N-representability conditions along a potential curve: starting from two C–C π bonds and one C–H σ bond of cycloheptatriene with its C6–H13 bond stretched to 1.20 Å

We compare three geometries.
A. Cycloheptatriene (C₇H₈, SMILES C1=CC=CC=CC1, with its heavy atoms numbered from the left), with its C6–H13 bond stretched from 1.08 to 1.20 Å. Bond lengths in Å: C1–C2, C5–C6 1.34.
B. Cycloheptatriene, with its C6–H13 bond stretched from 1.08 to 1.65 Å. Bond lengths in Å: C1–C2, C5–C6 1.34.
C. Cycloheptatriene, with its C6–H13 bond stretched from 1.08 to 2.30 Å. Bond lengths in Å: C1–C2, C5–C6 1.34.

We keep 6 electrons in 6 localized RHF/6-31G orbitals, and freeze the other 44. Filled in the mean field: 1 = σ(C6–H13), 2 = π(C5–C6), 3 = π(C1–C2). Empty: 4 = σ*(C6–H13), 5 = π*(C5–C6), 6 = π*(C1–C2).

H = Σ h_pq E_pq + ½ Σ (pq|rs)(E_pq E_rs − δ_qr E_ps), where E_pq = a_p†a_q + b_p†b_q, and a and b annihilate up and down electrons. Our bounds are for this finite model, defined by these rounded integrals, with h_pq = h_qp, (pq|rs) = (qp|rs) = (rs|pq) and all others zero. Repulsion integrals under 10 were replaced by their mean field. All energies are in millihartree. H leaves out the nuclear repulsion and the frozen electrons' energy, which change with the geometry, so only the gaps can be compared between geometries. Each integral is given at A/B/C.
h11 = −2294/−1936/−1620, h22 = −1883/−1824/−1772, h33 = −1531/−1519/−1508, h44 = −1553/−1599/−1540, h55 = −1615/−1540/−1463, h66 = −1213/−1199/−1185, h12 = −6/−7/−7, h13 = 1/6/12, h14 = −180/−214/−243, h23 = −50/−45/−21, h25 = 186/150/123, h26 = 39/31/24, h34 = 0/13/15, h35 = 41/36/29, h36 = −35/−32/−28, h45 = −5/−4/0, h46 = 9/9/10, h56 = −27/−19/−13
(11|11) = 649/529/433, (11|22) = 350/313/272, (11|33) = 166/157/146, (11|44) = 618/526/438, (11|55) = 383/337/287, (11|66) = 170/161/148, (22|22) = 436/438/441, (22|33) = 193/193/194, (22|44) = 353/335/326, (22|55) = 449/451/453, (22|66) = 195/195/195, (33|33) = 435/435/434, (33|44) = 167/163/162, (33|55) = 195/195/195, (33|66) = 449/449/449, (44|44) = 634/563/489, (44|55) = 388/365/350, (44|66) = 172/167/165, (55|55) = 487/487/487, (55|66) = 199/198/198, (66|66) = 487/487/488
(12|12) = 17/12/0, (14|14) = 161/163/164, (15|15) = 24/17/11, (24|24) = 11/11/10, (25|25) = 130/131/133, (36|36) = 130/130/130, (45|45) = 18/17/15
(11|14) = 0/0/−19, (11|23) = 14/12/0, (11|25) = −103/−82/−61, (11|26) = −22/−18/−14, (11|34) = 0/−11/−16, (11|35) = −18/−15/−12, (11|36) = 17/16/14, (11|56) = 19/15/12, (22|14) = 76/88/100, (22|26) = −25/−25/−25, (22|35) = −22/−22/−22, (33|14) = 20/24/30, (33|26) = 22/22/21, (33|34) = 0/10/16, (33|35) = 25/25/24, (44|14) = 0/12/31, (44|23) = 14/13/11, (44|25) = −104/−92/−84, (44|26) = −22/−20/−19, (44|34) = 0/−11/−17, (44|35) = −18/−17/−15, (44|36) = 17/16/15, (44|56) = 19/17/16, (55|14) = 94/104/114, (55|26) = −27/−27/−26, (55|35) = −24/−24/−24, (55|36) = 11/11/11, (66|14) = 21/26/32, (66|25) = −11/−11/−12, (66|26) = 24/24/24, (66|34) = 0/10/17, (66|35) = 27/27/26
(12|15) = −19/−14/0, (12|24) = 12/10/0, (12|45) = −15/−13/−10, (14|25) = −38/−41/−42, (15|24) = −14/−12/0, (15|45) = 19/16/11, (23|25) = −14/−14/−14, (23|36) = 14/14/14, (24|45) = −14/−13/−11, (25|56) = −17/−17/−17, (36|56) = 17/17/17

We want one set of conditions that bounds the energy E of the lowest singlet well at all three geometries. Which are needed where? The variational 2-RDM (two-electron reduced density matrix) lower bound, or bootstrap, is a semidefinite program. Its unknowns are the one- and two-body moments (expectation values), and it minimizes ⟨H⟩ under conditions that the true state meets. The moments that it finds, the minimizer, need not be those of any state. They can be taken real, and averaged over spin rotations. We start with the sum rules ⟨N⟩ = 6, ⟨E_pq N⟩ = 6⟨E_pq⟩ and ⟨S²⟩ = 0, and with ⟨O†O⟩ ≥ 0 for every O that removes two electrons (the P condition), adds two (Q) or moves one (G). At each step we try further conditions, going on to larger ones, up to a limit, if none gains much. We shortlist them by their results, and from that list keep the cheapest that lowers the largest gap at least two thirds as much as the best.

For orbital 1, say, α1 = a1†a1, β1 = b1†b1, α1′ = 1 − α1, n1 = E11, m1 = 2 − n1, S1 is its spin, and z1, s1 and d1 project on zero, single and double occupation. Numbers are computed in floating point unless they are called proved. Proved bounds are rounded outwards. Unproved energies and gains can be off by 1 in their last digit, as we round them so that they add up. Working uses the printed numbers, an expectation value given without working uses the unrounded moments, and a 0 may be a small number rounded.

The upper bounds come from trial states. Their main configurations are given as the number of electrons in each orbital, with their weights rounded down.
At A, the lowest singlet eigenvector is at −7160.440, with 222000 92.6%, 220002 2.9%, 202020 2.8%, 022200 1.0%, 112110 0.22%, 200022 0.08%.
At B, the lowest singlet eigenvector is at −6609.426, with 222000 90.2%, 022200 3.2%, 220002 2.8%, 202020 2.8%, 112110 0.43%, 002220 0.11%.
At C, the lowest singlet eigenvector is at −6147.043, with 222000 85.0%, 022200 8.1%, 220002 2.7%, 202020 2.6%, 112110 0.34%, 002220 0.28%.

Step 1. P, Q and G leave gaps of 2.221, 2.767 and 3.592.

We look at A. We show a few of the moments, rounded, in units of 10⁻⁴. We mostly pick ones that differ a lot from the trial state's, or that a test below depends on.
moment | meaning | trial state | minimizer
z1 | σ(C6–H13) empty | 112 | 131
m2m3 | holes in π(C5–C6) times holes in π(C1–C2) | 41 | 477
m2n6 | holes in π(C5–C6) times electrons in π*(C1–C2) | 44 | 501
n5n6 | electrons in π*(C5–C6) times electrons in π*(C1–C2) | 41 | 473
E41² | a pair from σ(C6–H13) to σ*(C6–H13) | −2085 | −2186
E52² | a pair from π(C5–C6) to π*(C5–C6) | −3410 | −3506
E12E54 | electrons from π(C5–C6) to σ(C6–H13) and from σ*(C6–H13) to π*(C5–C6) | 258 | 341
Against the trial state, the minimizer changes the terms of H that move no electrons by +3.49. Among the others, it saves most on moving a pair from σ(C6–H13) to σ*(C6–H13) (−1.62), then a pair from π(C5–C6) to π*(C5–C6) (−1.24), then two electrons from σ(C6–H13) and π(C5–C6) to σ*(C6–H13) and π*(C5–C6) (−1.02).
With K = n4 + n5 + n6 electrons excited, ⟨K(K − 1)⟩/⟨K⟩ would be 1 for double excitations alone. It is 1.09 in the trial state and 1.80 in the minimizer, whose excitations come in larger bunches.

To find the numbered tests, we scan thousands of simple inequalities at the minimizer, and pick a few that it breaks, favouring short ones with a large estimated gain.

Erdahl's T2 condition is ⟨O†O + OO†⟩ ≥ 0 for any sum O of products of a creator followed by two annihilators. The three-body terms cancel.
(1) This tests the amplitude for moving two electrons from π(C5–C6) and σ*(C6–H13) to σ(C6–H13) and π*(C5–C6) with the T2 operators u = b1†a1b5, v = b2†a1b4 and w = b1†a2b4, writing (u,v) for ⟨u†v + vu†⟩.
(u,u) = ⟨α1β1′β5 + α1′β1β5′⟩ = ⟨½ m1 − z1 − ⅔ S1·S5⟩ = ½(265) − 131 − ⅔(4) ≈ −1.2, which is already impossible
(v,v) = ⟨α1β2′β4 + α1′β2β4′⟩ = ⟨½ m1 − ¼ m1m2 − ¼ m1n4 + ¼ m2n4 + ⅓ S1·S2 − ⅓ S1·S4 − ⅓ S2·S4⟩ = ½(265) − ¼(137) − ¼(521) + ¼(117) + ⅓(−4) − ⅓(−4) − ⅓(6) = −4.75, which is already impossible
(w,w) = ⟨β1′α2β4 + β1α2′β4′⟩ = ⟨½ m2 − ¼ m1m2 + ¼ m1n4 − ¼ m2n4 + ⅓ S1·S2 − ⅓ S1·S4 − ⅓ S2·S4⟩ = ½(667) − ¼(137) + ¼(521) − ¼(117) + ⅓(−4) − ⅓(−4) − ⅓(6) ≈ 398
(u,v) = ⟨−b2†b5†b4b1⟩ = ⟨−⅙ E21E54 + ⅙ E51E24⟩ = −⅙(9) + ⅙(6) = −0.5
(u,w) = ⟨a1†b5†b4a2⟩ = ⟨⅓ E12E54 + ⅙ E52E14⟩ = ⅓(341) + ⅙(−200) ≈ 80
(v,w) = ⟨−a2†b2†b1a1⟩ = ⟨−½ E21²⟩ = −½(61) = −30.5
For O = 5u − 2v − w, (O,O) = 25(−1.2) + 4(−4.75) + 398 − 20(−0.5) − 10(80) + 4(−30.5) = −563, which is impossible. The trial state gives 48.

We look at B.
moment | meaning | trial state | minimizer
m1n4 | holes in σ(C6–H13) times electrons in σ*(C6–H13) | 1418 | 1517
m1n5 | holes in σ(C6–H13) times electrons in π*(C5–C6) | 98 | 273
m3n4 | holes in π(C1–C2) times electrons in σ*(C6–H13) | 46 | 846
n4n6 | electrons in σ*(C6–H13) times electrons in π*(C1–C2) | 45 | 840
E52² | a pair from π(C5–C6) to π*(C5–C6) | −3422 | −3574
Against the trial state, the minimizer changes the terms of H that move no electrons by +4.60. Among the others, it saves most on moving a pair from π(C5–C6) to π*(C5–C6) (−1.99), then a pair from σ(C6–H13) to σ*(C6–H13) (−1.75), then two electrons from σ(C6–H13) and π(C5–C6) to σ*(C6–H13) and π*(C5–C6) (−1.37).
⟨K(K − 1)⟩/⟨K⟩ is 2.59, against 1.13 in the trial state.

T1 is like T2, but for products of three annihilators.
(2) This tests the amplitude for moving two electrons from π(C5–C6) and σ*(C6–H13) to σ(C6–H13) and π*(C5–C6) with the T1 operators u = a1a4b5, v = a1b4a5 and w = a2a4b4.
(u,u) = ⟨α1α4β5 + α1′α4′β5′⟩ = ⟨½ m1 − ¼ m1n4 − ¼ m1n5 + ¼ n4n5 + ⅓ S1·S4 − ⅓ S1·S5 − ⅓ S4·S5⟩ = −3, which is already impossible
(v,v) = ⟨α1β4α5 + α1′β4′α5′⟩ = ⟨½ m1 − ¼ m1n4 − ¼ m1n5 + ¼ n4n5 − ⅓ S1·S4 + ⅓ S1·S5 − ⅓ S4·S5⟩ = 7
(w,w) = ⟨α2α4β4 + α2′α4′β4′⟩ = ⟨½ m2 + d4 − ½ m2n4⟩ = 607
(u,v) = ⟨−a4†b5†b4a5⟩ = ⟨⅔ S4·S5⟩ = −7
(u,w) = ⟨a1†b5†b4a2⟩ = ⟨⅓ E12E54 + ⅙ E52E14⟩ = 139
(v,w) = ⟨−a1†a5†a4a2⟩ = ⟨−⅙ E12E54 + ⅙ E52E14⟩ = −157
For O = 3u − 3v − w, (O,O) = 9(−3) + 9(7) + 607 − 18(−7) − 6(139) + 6(−157) = −1007, which is impossible. The trial state gives 14.8.

We look at C.
moment | meaning | trial state | minimizer
m1n6 | holes in σ(C6–H13) times electrons in π*(C1–C2) | 114 | 976
m3n6 | holes in π(C1–C2) times electrons in π*(C1–C2) | 1240 | 1322
n4n6 | electrons in σ*(C6–H13) times electrons in π*(C1–C2) | 113 | 1020
E32n4 | an electron from π(C5–C6) to π(C1–C2), times electrons in σ*(C6–H13) | 1 | −429
E41E52 | electrons from σ(C6–H13) to σ*(C6–H13) and from π(C5–C6) to π*(C5–C6) | 1072 | 1386
Against the trial state, the minimizer changes the terms of H that move no electrons by +6.43. Among the others, it saves most on moving two electrons from σ(C6–H13) and π(C5–C6) to σ*(C6–H13) and π*(C5–C6) (−2.64), then a pair from π(C5–C6) to π*(C5–C6) (−1.75), then a pair from σ(C6–H13) to σ*(C6–H13) (−1.33).
⟨K(K − 1)⟩/⟨K⟩ is 2.05, against 1.17 in the trial state.

(3) An odd number of electrons in σ(C6–H13), π(C1–C2) and π*(C1–C2) leaves a net spin. With Y = m1 + m3 − n6 − 1 and T = S1 + S3 + S6, Y + 2Tz is odd, so its square is at least 1, and averaging over rotations gives 3Y² + 4T² ≥ 3.
⟨Y²⟩ = ⟨1 − m1 − m3 + 3 n6 + 2 z1 + 2 z3 + 2 d6 + 2 m1m3 − 2 m1n6 − 2 m3n6⟩ = 10000 − 1888 − 672 + 3(666) + 2(912) + 2(332) + 2(331) + 2(924) − 2(976) − 2(1322) = 9840
⟨T²⟩ = ⟨¾ s1 + ¾ s3 + ¾ s6 + 2 S1·S3 + 2 S1·S6 + 2 S3·S6⟩ = ¾(65) + ¾(8) + ¾(5) + 2(−5) + 2(1) + 2(−1) = 48.5
⟨3Y² + 4T² − 3⟩ = 3(9840) + 4(48.5) − 30000 = −286, which is impossible. The trial state gives 33.

(4) This tests the amplitude for moving an electron from π(C5–C6) to π(C1–C2) with the T2 operators u = b4†a3a6 and v = b4†a2a6.
(u,u) = ⟨α3β4′α6 + α3′β4α6′⟩ = ⟨½ n6 + ¼ m3n4 − ¼ m3n6 − ¼ n4n6 + ⅓ S3·S4 + ⅓ S3·S6 + ⅓ S4·S6⟩ = ½(666) + ¼(976) − ¼(1322) − ¼(1020) + ⅓(3) + ⅓(−1) + ⅓(−3) ≈ −8.8, which is already impossible
(v,v) = ⟨α2β4′α6 + α2′β4α6′⟩ = ⟨½ n6 + ¼ m2n4 − ¼ m2n6 − ¼ n4n6 + ⅓ S2·S4 + ⅓ S2·S6 + ⅓ S4·S6⟩ = ½(666) + ¼(421) − ¼(458) − ¼(1020) + ⅓(21) + ⅓(−5) + ⅓(−3) ≈ 73
(u,v) = ⟨−a3†a2β4 + a3†a2α6⟩ = ⟨−⅓ E32n4 + ⅙ E32n6 − ⅙ E42E34 − ⅙ E62E36⟩ = −⅓(−429) + ⅙(−5) − ⅙(199) − ⅙(−1) ≈ 109
For O = 2u − v, (O,O) = 4(−8.8) + 73 − 4(109) ≈ −398, which is impossible. The trial state gives 298.

T2′ extends T2 by letting each of its two squares add its own single annihilators, on any of the same orbitals, to O. Braces limit O to some orbitals. Three sets in braces give the orbitals for each of O's three factors. Doublet or quartet limits O to that spin. We can ask that a few orbitals have a positive reduced density matrix, with only the electron numbers and spins that the other orbitals can complete. Its higher moments are new unknowns, shared with any other condition on those orbitals.
A condition's cost is its number of Lagrange multipliers: one for an equation or inequality, and r(r + 1)/2 for each spin block with r rows, which makes 2034 for P, Q and G. Its gain is the rise in the bound when we add it and solve again.
To search for good orbitals for a type of condition, we estimate the gains of many choices at one geometry, solve with up to three of the most promising, and list the best at that geometry. Other candidates may just take the orbitals of a numbered test. In all we solve with 22 conditions, and list 13.
condition | cost | gain at A | gain at B | gain at C | largest gap
(2) alone | 1 | 0.462 | 0.725 | 0.048 | 3.544
(3) alone | 1 | 0.000 | 0.000 | 0.019 | 3.573
(4) with any coefficients | 3 | 0.000 | 0.000 | 0.274 | 3.318
(1) with any coefficients | 6 | 0.526 | 0.481 | 0.043 | 3.549
T2 on {4}†{6}{2,3} | 13 | 0.000 | 0.000 | 0.282 | 3.310
quartet T2 on {1,2,4} | 45 | 0.246 | 0.151 | 0.245 | 3.347
T2 on {1,2}†{1}{4,5} | 46 | 0.693 | 0.749 | 0.084 | 3.508
T2′ on {2,3}†{1}{3} | 58 | 0.000 | 0.000 | 0.193 | 3.399
density matrix of {1,3,6} | 105 | 0.001 | 0.065 | 0.456 | 3.136
T2 on {1,2}†{1,2}{4,5} | 172 | 1.203 | 1.284 | 0.427 | 3.165
T2 on {2,3,5,6}†{2}{1,4} | 172 | 0.359 | 0.614 | 0.656 | 2.936
T1 on {4,5}{4,5}{1,2,3,4,6} | 181 | 0.825 | 1.316 | 1.005 | 2.587
density matrices of {1,2,3} and {2,3,4} | 210 | 0.035 | 0.028 | 0.475 | 3.117
We keep T1 on {4,5}{4,5}{1,2,3,4,6}, and the gaps become 1.396, 1.451 and 2.587.

Step 2. The largest gap is at C.
moment | meaning | trial state | minimizer
m1m3 | holes in σ(C6–H13) times holes in π(C1–C2) | 115 | 719
m1n5 | holes in σ(C6–H13) times electrons in π*(C5–C6) | 161 | 332
m3n4 | holes in π(C1–C2) times electrons in σ*(C6–H13) | 115 | 823
n4n6 | electrons in σ*(C6–H13) times electrons in π*(C1–C2) | 113 | 723
E41E52 | electrons from σ(C6–H13) to σ*(C6–H13) and from π(C5–C6) to π*(C5–C6) | 1072 | 1327
⟨K(K − 1)⟩/⟨K⟩ is 1.88, against 1.17 in the trial state.

(5) This tests the amplitude for moving an electron from π(C5–C6) to π*(C1–C2) with the T1 operators u = a1a2a5, v = a1a3a6 and w = a1a5a6.
(u,u) = ⟨α1α2α5 + α1′α2′α5′⟩ = ⟨½ n5 + ¼ m1m2 − ¼ m1n5 − ¼ m2n5 + ⅓ S1·S2 + ⅓ S1·S5 + ⅓ S2·S5⟩ = −21, which is already impossible
(v,v) = ⟨α1α3α6 + α1′α3′α6′⟩ = ⟨½ n6 + ¼ m1m3 − ¼ m1n6 − ¼ m3n6 + ⅓ S1·S3 + ⅓ S1·S6 + ⅓ S3·S6⟩ = 25
(w,w) = ⟨α1α5α6 + α1′α5′α6′⟩ = ⟨½ m1 − ¼ m1n5 − ¼ m1n6 + ¼ n5n6 + ⅓ S1·S5 + ⅓ S1·S6 + ⅓ S5·S6⟩ = 813
(u,v) = ⟨a3†a6†a5a2⟩ = ⟨⅙ E32E65 − ⅙ E62E35⟩ = 1
(u,w) = ⟨a6†a2α1′ − a6†a2α5⟩ = ⟨⅙ E62m1 − ⅙ E62n5 + ⅙ E61E12 + ⅙ E52E65⟩ = 163
(v,w) = ⟨−a5†a3α1′ + a5†a3α6⟩ = ⟨−⅙ E53m1 + ⅙ E53n6 − ⅙ E51E13 − ⅙ E63E56⟩ = −117
For O = 6u − 2v − w, (O,O) = 36(−21) + 4(25) + 813 − 24(1) − 12(163) + 4(−117) = −2291, which is impossible. The trial state gives 860. Mixing in 2291/3151 ≈ 73% of the trial state would repair it, so alone it can close at most that much of the gap.

(6) An odd number of electrons in σ(C6–H13), π(C1–C2) and π*(C1–C2) leaves a net spin. With Y = m1 − m3 + n6 − 1 and T = S1 + S3 + S6, Y + 2Tz is odd, so 3Y² + 4T² ≥ 3.
⟨Y²⟩ = ⟨1 − m1 + 3 m3 − n6 + 2 z1 + 2 z3 + 2 d6 − 2 m1m3 + 2 m1n6 − 2 m3n6⟩ = 10000 − 1892 + 3(662) − 659 + 2(909) + 2(327) + 2(326) − 2(719) + 2(626) − 2(1304) = 9765
⟨T²⟩ = ⟨¾ s1 + ¾ s3 + ¾ s6 + 2 S1·S3 + 2 S1·S6 + 2 S3·S6⟩ = ¾(75) + ¾(8) + ¾(7) + 2(−3) + 2(−1) + 2(0) = 59.5
⟨3Y² + 4T² − 3⟩ = 3(9765) + 4(59.5) − 30000 = −467, which is impossible. The trial state gives 58.

We solve with 16 conditions, and list 9.
condition | cost | gain at A | gain at B | gain at C | largest gap
(6) alone | 1 | 0.035 | 0.055 | 0.123 | 2.464
(5) alone | 1 | 0.004 | 0.035 | 0.306 | 2.281
(5) with any coefficients | 6 | 0.017 | 0.049 | 0.378 | 2.209
quartet T2 on {2,4,5} | 45 | 0.275 | 0.200 | 0.319 | 2.268
T2′ on {2,3,5,6}†{3}{3,6} | 220 | 0.185 | 0.228 | 0.177 | 2.410
T1 on {1,2,4,5} | 220 | 0.725 | 0.348 | 0.617 | 1.970
T2′ on {1,2,5}†{4}{1,5} | 231 | 0.552 | 0.151 | 0.033 | 2.554
T2′ on {3,4,5}†{2}{4,5} | 231 | 0.174 | 0.199 | 0.291 | 2.296
T1 on {2,6}{3,5}{2,4,5} | 246 | 0.427 | 0.373 | 0.752 | 1.835
We keep T1 on {1,2,4,5}, and the gaps become 0.671, 1.103 and 1.970.

Step 3. The largest gap is at C.
moment | meaning | trial state | minimizer
m2m3 | holes in π(C5–C6) times holes in π(C1–C2) | 43 | 552
m3n4 | holes in π(C1–C2) times electrons in σ*(C6–H13) | 115 | 693
E54m3 | an electron from σ*(C6–H13) to π*(C5–C6), times holes in π(C1–C2) | 2 | 181
E62n6 | an electron from π(C5–C6) to π*(C1–C2), times electrons in π*(C1–C2) | 3 | −25
E41E52 | electrons from σ(C6–H13) to σ*(C6–H13) and from π(C5–C6) to π*(C5–C6) | 1072 | 1243
⟨K(K − 1)⟩/⟨K⟩ is 1.79, against 1.17 in the trial state.

(7) This tests the amplitude for moving an electron from π(C1–C2) to σ*(C6–H13) with the T1 operators u = a3b3a6, v = a3b4a6 and w = a3b5a6.
(u,u) = ⟨α3β3α6 + α3′β3′α6′⟩ = ⟨½ n6 + z3 − ½ m3n6⟩ = 6
(v,v) = ⟨α3β4α6 + α3′β4′α6′⟩ = ⟨½ m3 − ¼ m3n4 − ¼ m3n6 + ¼ n4n6 − ⅓ S3·S4 + ⅓ S3·S6 − ⅓ S4·S6⟩ = 3
(w,w) = ⟨α3β5α6 + α3′β5′α6′⟩ = ⟨½ m3 − ¼ m3n5 − ¼ m3n6 + ¼ n5n6 − ⅓ S3·S5 + ⅓ S3·S6 − ⅓ S5·S6⟩ = 6
(u,v) = ⟨−b4†b3α3′ + b4†b3α6⟩ = ⟨−½ E43m3 + ⅓ E43n6 + ⅙ E63E46⟩ = −19
(u,w) = ⟨−b5†b3α3′ + b5†b3α6⟩ = ⟨−½ E53m3 + ⅓ E53n6 + ⅙ E63E56⟩ = −17
(v,w) = ⟨−b5†b4α3′ + b5†b4α6⟩ = ⟨−⅓ E54m3 + ⅓ E54n6 + ⅙ E53E34 + ⅙ E64E56⟩ = 0
For O = u + v + w, (O,O) = 6 + 3 + 6 + 2(−19) + 2(−17) + 2(0) = −57, which is impossible. The trial state gives 5.1.

(8) This tests the amplitude for moving an electron from π(C5–C6) to π*(C1–C2) with the T2 operators u = b2†a3a6 and v = b6†a3a6.
(u,u) = ⟨β2′α3α6 + β2α3′α6′⟩ = ⟨½ m3 − ¼ m2m3 + ¼ m2n6 − ¼ m3n6 + ⅓ S2·S3 + ⅓ S2·S6 + ⅓ S3·S6⟩ = ½(663) − ¼(552) + ¼(554) − ¼(1298) + ⅓(3) + ⅓(−8) + ⅓(0) ≈ 5.8
(v,v) = ⟨α3α6β6′ + α3′α6′β6⟩ = ⟨½ n6 − d6 + ⅔ S3·S6⟩ = ½(658) − 326 + ⅔(0) = 3
(u,v) = ⟨b6†b2α3′ − b6†b2α6⟩ = ⟨−½ E62n6 + ⅓ E62m3 − ⅙ E63E32⟩ = −½(−25) + ⅓(20) − ⅙(−18) ≈ 22.2
For O = u − v, (O,O) = 5.8 + 3 − 2(22.2) ≈ −36, which is impossible. The trial state gives 2.7.

We solve with 16 conditions, and list 9.
condition | cost | gain at A | gain at B | gain at C | largest gap
(7) with any coefficients | 6 | 0.074 | 0.133 | 0.123 | 1.847
quartet T2 on {2,3,6} | 45 | 0.134 | 0.154 | 0.105 | 1.865
quartet T2 on {2,4,6} | 45 | 0.010 | 0.015 | 0.118 | 1.852
density matrix of {2,3,6} | 105 | 0.229 | 0.260 | 0.286 | 1.684
(8) for every choice of orbitals | 120 | 0.154 | 0.210 | 0.149 | 1.821
density matrices of {2,3,6} and {2,4,6} | 210 | 0.232 | 0.273 | 0.366 | 1.604
T1 on {2,3,4,6} | 220 | 0.109 | 0.182 | 0.317 | 1.653
T2′ on {2,4,6}†{3}{4,6} | 231 | 0.105 | 0.141 | 0.188 | 1.782
T1 on {2,6}{3,5}{3,4,6} | 246 | 0.264 | 0.364 | 0.570 | 1.400
We keep T1 on {2,6}{3,5}{3,4,6}, and the gaps become 0.407, 0.739 and 1.400.

Step 4. The largest gap is at C.
moment | meaning | trial state | minimizer
m1m3 | holes in σ(C6–H13) times holes in π(C1–C2) | 115 | 506
m3n4 | holes in π(C1–C2) times electrons in σ*(C6–H13) | 115 | 527
n4n6 | electrons in σ*(C6–H13) times electrons in π*(C1–C2) | 113 | 518
E52² | a pair from π(C5–C6) to π*(C5–C6) | −3438 | −3486
E41E52 | electrons from σ(C6–H13) to σ*(C6–H13) and from π(C5–C6) to π*(C5–C6) | 1072 | 1248
⟨K(K − 1)⟩/⟨K⟩ is 1.47, against 1.17 in the trial state.

We solve with 38 conditions, and list 10. From a long list like this one we also drop some at random, but never the best of all at that geometry.
condition | cost | gain at A | gain at B | gain at C | largest gap
T2′ on {3,5}†{2}{5} | 58 | 0.000 | 0.000 | 0.001 | 1.399
T1 on {2}{3,5}{2,3,5,6} | 61 | 0.026 | 0.045 | 0.066 | 1.334
density matrix of {3,4,6} | 105 | 0.005 | 0.069 | 0.088 | 1.312
T1 on {2,3,5,6} | 220 | 0.080 | 0.093 | 0.104 | 1.296
T2 on {2,3,4,5,6}†{1,4}{1,4} | 225 | 0.020 | 0.034 | 0.044 | 1.356
T1 on {2,3,4,5,6} | 875 | 0.110 | 0.177 | 0.303 | 1.097
quartet T2 on {2,3,4,5,6} | 1275 | 0.148 | 0.185 | 0.253 | 1.147
T2′ on {1,2,3}†{1,4,5}{4,5,6} | 1656 | 0.025 | 0.129 | 0.239 | 1.161
all of T1 | 2695 | 0.197 | 0.315 | 0.578 | 0.822
quartet T2 | 4095 | 0.200 | 0.304 | 0.556 | 0.844
We keep all of T1, and the gaps become 0.210, 0.424 and 0.822.

Step 5. The largest gap is at C.
moment | meaning | trial state | minimizer
m1m3 | holes in σ(C6–H13) times holes in π(C1–C2) | 115 | 346
m3n4 | holes in π(C1–C2) times electrons in σ*(C6–H13) | 115 | 349
n4n6 | electrons in σ*(C6–H13) times electrons in π*(C1–C2) | 113 | 345
E52² | a pair from π(C5–C6) to π*(C5–C6) | −3438 | −3477
E41E52 | electrons from σ(C6–H13) to σ*(C6–H13) and from π(C5–C6) to π*(C5–C6) | 1072 | 1212

We solve with 9 conditions, and list 7.
condition | cost | gain at A | gain at B | gain at C | largest gap
density matrices of {1,3,4}, {1,3,6}, {1,4,6} and {3,4,6} | 420 | 0.000 | 0.029 | 0.065 | 0.757
T2′ on {1,3,4,5,6}†{3,6}{1,3,4,6} | 2810 | 0.000 | 0.029 | 0.067 | 0.755
T2 on {2,3,4,5,6}†{3,6}{1,2,3,5,6} | 3870 | 0.046 | 0.099 | 0.132 | 0.690
T2′ on {1,2,3,4,5,6}†{4,5}{1,2,4,5} | 4035 | 0.048 | 0.140 | 0.251 | 0.571
quartet T2 | 4095 | 0.013 | 0.018 | 0.012 | 0.810
T2′ on {1,2,4,5,6}†{1,2,3}{1,4,5,6} | 9668 | 0.026 | 0.133 | 0.325 | 0.497
T2′ on {1,2,3,4,5} | 10455 | 0.090 | 0.212 | 0.399 | 0.423
We keep T2′ on {1,2,4,5,6}†{1,2,3}{1,4,5,6}, and the gaps become 0.184, 0.291 and 0.497.

In one more step we find no promising test that differs much from the earlier ones. We solve with 4 conditions, but the one that we would keep lowers the largest gap by only 8%. We stop without it.

The non-parallelity error, the largest gap less the smallest, has gone from 1.371 to 0.313. For comparison, P, Q and G would leave 0.210, 0.424 and 0.822 with all of T1 at a cost of 2695, or 0.019, 0.079 and 0.159 with all of T2′ at a cost of 30201.

For the conditions that we kept, the Lagrange multipliers write H as a constant plus terms with nonnegative expectation values (a sum-of-squares certificate, too long to print). Rounding them and the trial states, checking in exact arithmetic and rounding the result outwards proves −7160.624 ≤ E(A) ≤ −7160.439, −6609.718 ≤ E(B) ≤ −6609.426 and −6147.541 ≤ E(C) ≤ −6147.043.
Evaluating the certificate in the trial state shows where the remaining gap at C is, rounded so as to add up: 0.015 in P, 0.018 in Q, 0.247 in G, 0.064 in all of T1 and 0.153 in T2′ on {1,2,4,5,6}†{1,2,3}{1,4,5,6}. The other conditions have under 0.001 each.